Chiral Rabi model with a Stark term: bounds on ⟨σz⟩

A doublet (σz = ±1, σ₊ = σ₋† = |↑⟩⟨↓|) couples to untruncated oscillators a and b. In units of a's quantum,
H = a†a + 0.5b†b − 0.5σz a†a + 0.4(aσ₊ + a†σ₋) + 0.4(b†σ₊ + bσ₋).
Enclose ⟨σz⟩ in the lowest of the states that H connects to |0,1,↓⟩ (no quanta in a, one in b).

Bounds are rounded outwards (lower ones down, upper ones up), and pivots are rounded down. Widths come from the printed numbers.

aσ₊ annihilates |0,1,↓⟩, and b†σ₊ and a†σ₋ alternately generate |0,1,↓⟩, |0,2,↑⟩, |1,2,↓⟩, |1,3,↑⟩, |2,3,↓⟩, …. In this chain d(n) = ⟨n|H|n⟩ and β(n) = ⟨n−1|H|n⟩², counting sites from 0.
|j,j+1,↓⟩: d(2j) = j + 0.5(j+1) + 0.5j = 2j + 0.5, β(2j) = 0.16j.
|j,j+2,↑⟩: d(2j+1) = j + 0.5(j+2) − 0.5j = j + 1, β(2j+1) = 0.16(j+2).
Thus d = 0.5, 1, 2.5, 2, 4.5, 3, 6.5, 4, … and β = 0, 0.32, 0.16, 0.48, 0.32, 0.64, 0.48, 0.8, ….

The lowest state is a trial state for H + εσz, whose lowest level therefore obeys E(ε) ≤ E(0) + ε⟨σz⟩. So E(0) is needed from above, and E(±ε) from below. The state ψ = (100, −69, 13, −5) has Σψ² = 14955 and Σdψ² = 5000 + 4761 + 422.5 + 50 = 10233.5, and the links subtract 2(6900√0.32 + 897√0.16 + 65√0.48) ≥ 8614.1, so ⟨H⟩ ≤ (10233.5 − 8614.1)/14955 ≤ 0.1083. Its own value of σz, (−10000 + 4761 − 169 + 25)/14955 ≈ −0.360, is no bound.

For ε = 0.05, d(2j) = 2j + 0.45 and d(2j+1) = j + 1.05. For any weight q > 0, a link can lower the energy by at most qψ(n)² + (β/q)ψ(n−1)², by a completed square. So H ≥ diag R, with R(n) = d(n) − q(n) − β(n+1)/q(n+1) and q(0) = 0. The weights q(2j) = 1.6j and q(2j+1) = 0.5(j+2) give
R(2j) = 2j + 0.45 − 1.6j − 0.32 = 0.4j + 0.13,
R(2j+1) = j + 1.05 − 0.5(j+2) − 0.1 = 0.5j − 0.05.
Beyond site 3, R(n) ≥ R(4) = 0.93 ≥ x = 0.0884, so there the pivots of H − x, eliminated inwards by p(n) = d(n) − x − β(n+1)/p(n+1), are at least q(n). From q(4) = 3.2, rounding down:
p(3): 1.9616 − 0.32/3.2 → 1.8616
p(2): 2.3616 − 0.48/1.8616 → 2.1037
p(1): 0.9616 − 0.16/2.1037 → 0.8855
p(0): 0.3616 − 0.32/0.8855 → 0.0002
All are positive, so E(0.05) ≥ 0.0884.

For ε = −0.05, d(2j) = 2j + 0.55 and d(2j+1) = j + 0.95. The same q gives R(2j) = 0.4j + 0.23 and R(2j+1) = 0.5j − 0.15. Beyond site 3, R(n) ≥ R(5) = 0.85 ≥ x = 0.124, and from q(4) = 3.2:
p(3): 1.826 − 0.32/3.2 → 1.726
p(2): 2.426 − 0.48/1.726 → 2.1479
p(1): 0.826 − 0.16/2.1479 → 0.7515
p(0): 0.426 − 0.32/0.7515 → 0.0001
So E(−0.05) ≥ 0.124.

Hence ⟨σz⟩ ≥ (0.0884 − 0.1083)/0.05 = −0.398 and ⟨σz⟩ ≤ (0.1083 − 0.124)/0.05 = −0.314. With more digits in the energies:
last site kept | ε | lower | upper | width/range of σz
1 | ±0.1 | −0.72 | 0.06 | 0.39
1 | ±0.01 | −3.50 | 2.83 | 3.2
1 | ±0.001 | −31.9 | 31.3 | 32
3 | ±0.1 | −0.43 | −0.28 | 0.075
3 | ±0.01 | −0.380 | −0.333 | 0.024
3 | ±0.001 | −0.52 | −0.19 | 0.17
7 | ±0.1 | −0.43 | −0.28 | 0.075
7 | ±0.01 | −0.364 | −0.349 | 0.0075
7 | ±0.001 | −0.3574 | −0.3559 | 7.5e-4

The curvature −E″(0) ≈ 1.4 adds about 1.4|ε| to the width at small ε, while errors in the energies are divided by |ε|. From the row with last site 7 and ε = ±0.001, −0.3574 ≤ ⟨σz⟩ ≤ −0.3559.